Choosing moments to bound the energy of acrylamide in the Pariser–Parr–Pople model

The molecule is C₃H₅NO, with the SMILES C=CC(N)=O. Its five heavy atoms, numbered in that order, have one π orbital each, and the four bonds are 1–2–3–4 and 3–5. The Hamiltonian is H = −t Σ hᵢⱼ + Σ εᵢnᵢ + U Σ nᵢ↑nᵢ↓ + Σ Vᵢⱼ(nᵢ − zᵢ)(nⱼ − zⱼ), where hᵢⱼ = Σσ (c†ᵢσ cⱼσ + h.c.) hops along a bond. Here t = 2.4 eV and U = 11.26 eV. The site energy εᵢ is −10 eV on nitrogen 4, −4 eV on oxygen 5, and 0 elsewhere. The core charge zᵢ is 2 on atom 4, and 1 elsewhere. The geometry is idealized as flat, with bonds of 1.4 Å and 120° angles; 1–2–3–5 is trans. The last sum has each pair of atoms once. At r Å apart, Vᵢⱼ is Ohno's form U/√(1 + (Ur/14.4)²) rounded to 0.01 eV, which at the shortest distances gives 7.59 eV at 1.40 Å, 5.25 eV at 2.425 Å and 4.68 eV at 2.80 Å.

E₀ is the lowest energy of this finite lattice model with six π electrons. Which of 11 families of constraints raise a lower bound on it most cheaply?

Bounds are rounded outwards (lower ones down, upper ones up). Unless stated otherwise, gaps and percentages come from the printed numbers.

The Hückel levels are −10.6270, −5.1667, −2.7735, 0.8123 and 3.7550 eV, so six free electrons close a shell below a gap of 3.5858 eV, at a total of −37.13 eV. With the interaction, the best determinant found gives E₀ ≤ −22.2720 eV, and a numerical eigenvector of spin 0 over 100 determinants gives E₀ ≤ −22.7594 eV. Their difference, 0.4874 eV, serves as the correlation energy.

A ground state makes the matrix ⟨A†B⟩ positive semidefinite for A, B in any list of operators, and has ⟨A†(Σnᵢ − 6)⟩ = 0, so the least ⟨H⟩ under these conditions is a lower bound. The first list has 1, cᵢσ, nᵢ, nᵢ↑nᵢ↓, cᵢ↑cᵢ↓, the spins Sᵢ and their adjoints. Averaging over spin rotations leaves 80 unknown moments, and the bound is −25.0191 eV. No state has the optimal moments found. They make atom 2 empty, single and double with probabilities p₀ = 0.009, p₁ = 0.991 and p₂ = 0.000, for which Cauchy–Schwarz limits √(⟨h₁₂⟩² + ⟨h₂₃⟩²) to √(8p₁)(√p₀ + √p₂) = 0.27, yet they have √(1.844² + 0.771²) = 2.00.

At atom 3 the equations of motion are
  [c₃↑, H] = −2.4c₂↑ − 2.4c₄↑ − 2.4c₅↑ + 11.26n₃↓c₃↑ + φc₃↑,
  [n₃↓c₃↑, H] = 11.26n₃↓c₃↑ + φn₃↓c₃↑ − 2.4(n₃↓c₂↑ − S⁻₃c₂↓ + c†₂↓c₃↑c₃↓) − 2.4(n₃↓c₄↑ − S⁻₃c₄↓ + c†₄↓c₃↑c₃↓) − 2.4(n₃↓c₅↑ − S⁻₃c₅↓ + c†₅↓c₃↑c₃↓),
where φ = 7.59(n₂ − 1) + 7.59(n₄ − 2) + 7.59(n₅ − 1) + 5.25(n₁ − 1) is the potential of the other atoms.
They suggest some of these 11 candidates, each taken together with adjoints, spin-rotated images and i ↔ j:
- Hubbard operators: nᵢ↓cᵢ↑ on the 5 atoms
- bond hops: c†ᵢσ cⱼσ′ on the 4 bonds
- bond pairs: cᵢσ cⱼσ′ on the 4 bonds
- spin-dressed electrons: Sᶻᵢcⱼ↑ + S⁻ᵢcⱼ↓ on the 4 bonds
- charge-dressed electrons: nᵢcⱼ↑ on the 4 bonds
- electron triples: cᵢ↑cᵢ↓cⱼ↑ on the 4 bonds
- distant spin dressings: Sᶻᵢcₖ↑ + S⁻ᵢcₖ↓ on the 4 pairs i, k two bonds apart
- distant pair dressings: c†ₖ↓cᵢ↑cᵢ↓ on the 4 pairs i, k two bonds apart
- two-site density matrices: ρ ⪰ 0 on the 4 bonds
- four-site density matrices: ρ ⪰ 0 on the 3 connected sets of four
- stationarity conditions: ⟨[H, A†B]⟩ = 0, true of any eigenstate, for A and B of the form cᵢ↑ or nᵢ↓cᵢ↑

Each round tries every candidate left. The table gives the share of the remaining gap that it closes, and in brackets the moments that it adds. Of those that close at least 2% and a third of the round's largest share, the best per added moment is kept. A row ends when its family is kept. We stop after six rounds. Figures for sets whose bounds aren't printed use unrounded values.

candidate | round 1 | round 2 | round 3 | round 4 | round 5 | round 6
Hubbard operators | 65% (30) | 50% (18)
bond hops | 91% (64) | 87% (56) | 85% (56)
bond pairs | 43% (32) | 12% (24) | 0% (24) | 26% (16) | 5% (16) | 7% (16)
spin-dressed electrons | 0% (56) | 38% (44) | 31% (68) | 41% (56) | 53% (76)
charge-dressed electrons | 55% (56) | 42% (44) | 73% (68) | 51% (56)
electron triples | 0.2% (44) | 0% (36) | 0% (36) | 12% (32) | 3% (28) | 1% (28)
distant spin dressings | 0% (57) | 0.3% (57) | 5% (63) | 40% (51) | 44% (88) | 47% (92)
distant pair dressings | 11% (50) | 15% (50) | 12% (66) | 14% (66) | 12% (103) | 22% (120)
two-site density matrices | 37% (12)
four-site density matrices | >99.9% (2454) | >99.9% (2442) | >99.9% (2424) | >99.9% (2368) | >99.9% (2312) | >99.9% (2236)
stationarity conditions | 0% (40) | 0% (40) | 0% (40) | 0.3% (36) | 5% (31) | 5% (31)

round | added | moments | largest block | seconds for the kept set | E₀ ≥ | gap/correlation energy
1 | two-site density matrices | 92 | 10 | 0.2 | −24.1930 | 294%
2 | Hubbard operators | 110 | 10 | 0.2 | −23.4753 | 147%
3 | bond hops | 166 | 18 | 0.2 | −22.8696 | 23%
4 | charge-dressed electrons | 222 | 18 | 0.3 | −22.8138 | 11%
5 | spin-dressed electrons | 298 | 26 | 0.4 | −22.7852 | 5.3%
6 | distant spin dressings | 390 | 34 | 0.4 | −22.7731 | 2.8%

The spin-dressed electrons work together with the two-site density matrices: they raise the bound by under 0.001 eV in round 1, but by 0.546 eV in round 2. Once the bond hops are in, the gain from four-site density matrices falls from 0.716 eV to 0.110 eV. Leaving one family out of the final set multiplies its gap by 1.28 (two-site density matrices), 3.2 (Hubbard operators), 2.3 (bond hops), 3.6 (charge-dressed electrons), 2.2 (spin-dressed electrons) and 1.88 (distant spin dressings).

Here are some uncertified moments of the optima found, beside the trial state's. Spin correlations are left out where the energy needn't fix them yet.

moment | round 1 | round 2 | round 6 | trial state
⟨n₁⟩ | 1.002 | 0.983 | 0.976 | 0.977
⟨n₂⟩ | 0.998 | 0.998 | 0.986 | 0.985
⟨n₃⟩ | 0.867 | 0.808 | 0.770 | 0.768
⟨n₄⟩ | 1.662 | 1.652 | 1.679 | 1.681
⟨n₅⟩ | 1.471 | 1.559 | 1.589 | 1.589
⟨n₁↑n₁↓⟩ | 0.126 | 0.167 | 0.150 | 0.151
⟨n₂↑n₂↓⟩ | 0.124 | 0.184 | 0.169 | 0.170
⟨n₃↑n₃↓⟩ | 0.115 | 0.148 | 0.128 | 0.128
⟨n₄↑n₄↓⟩ | 0.663 | 0.665 | 0.690 | 0.692
⟨n₅↑n₅↓⟩ | 0.472 | 0.576 | 0.606 | 0.606
⟨h₁₂⟩ | 1.734 | 1.766 | 1.769 | 1.774
⟨h₂₃⟩ | 0.982 | 0.768 | 0.631 | 0.624
⟨h₃₄⟩ | 1.132 | 1.199 | 1.193 | 1.193
⟨h₃₅⟩ | 1.294 | 1.303 | 1.339 | 1.342
⟨S₁·S₂⟩ | – | – | −0.457 | −0.456
⟨S₂·S₃⟩ | – | – | −0.052 | −0.049
⟨S₃·S₄⟩ | – | – | −0.147 | −0.147
⟨S₃·S₅⟩ | – | – | −0.196 | −0.197

The mean occupations per one-electron orbital, each rounded on its own, are:

level | round 1 | round 2 | round 6 | trial state
−10.6270 | 1.843 | 1.858 | 1.881 | 1.883
−5.1667 | 1.958 | 1.974 | 1.983 | 1.984
−2.7735 | 1.945 | 1.889 | 1.859 | 1.858
0.8123 | 0.237 | 0.240 | 0.215 | 0.214
3.7550 | 0.016 | 0.038 | 0.062 | 0.061

With the multipliers checked in interval arithmetic, the families kept give −22.7731 ≤ E₀ ≤ −22.7594 eV.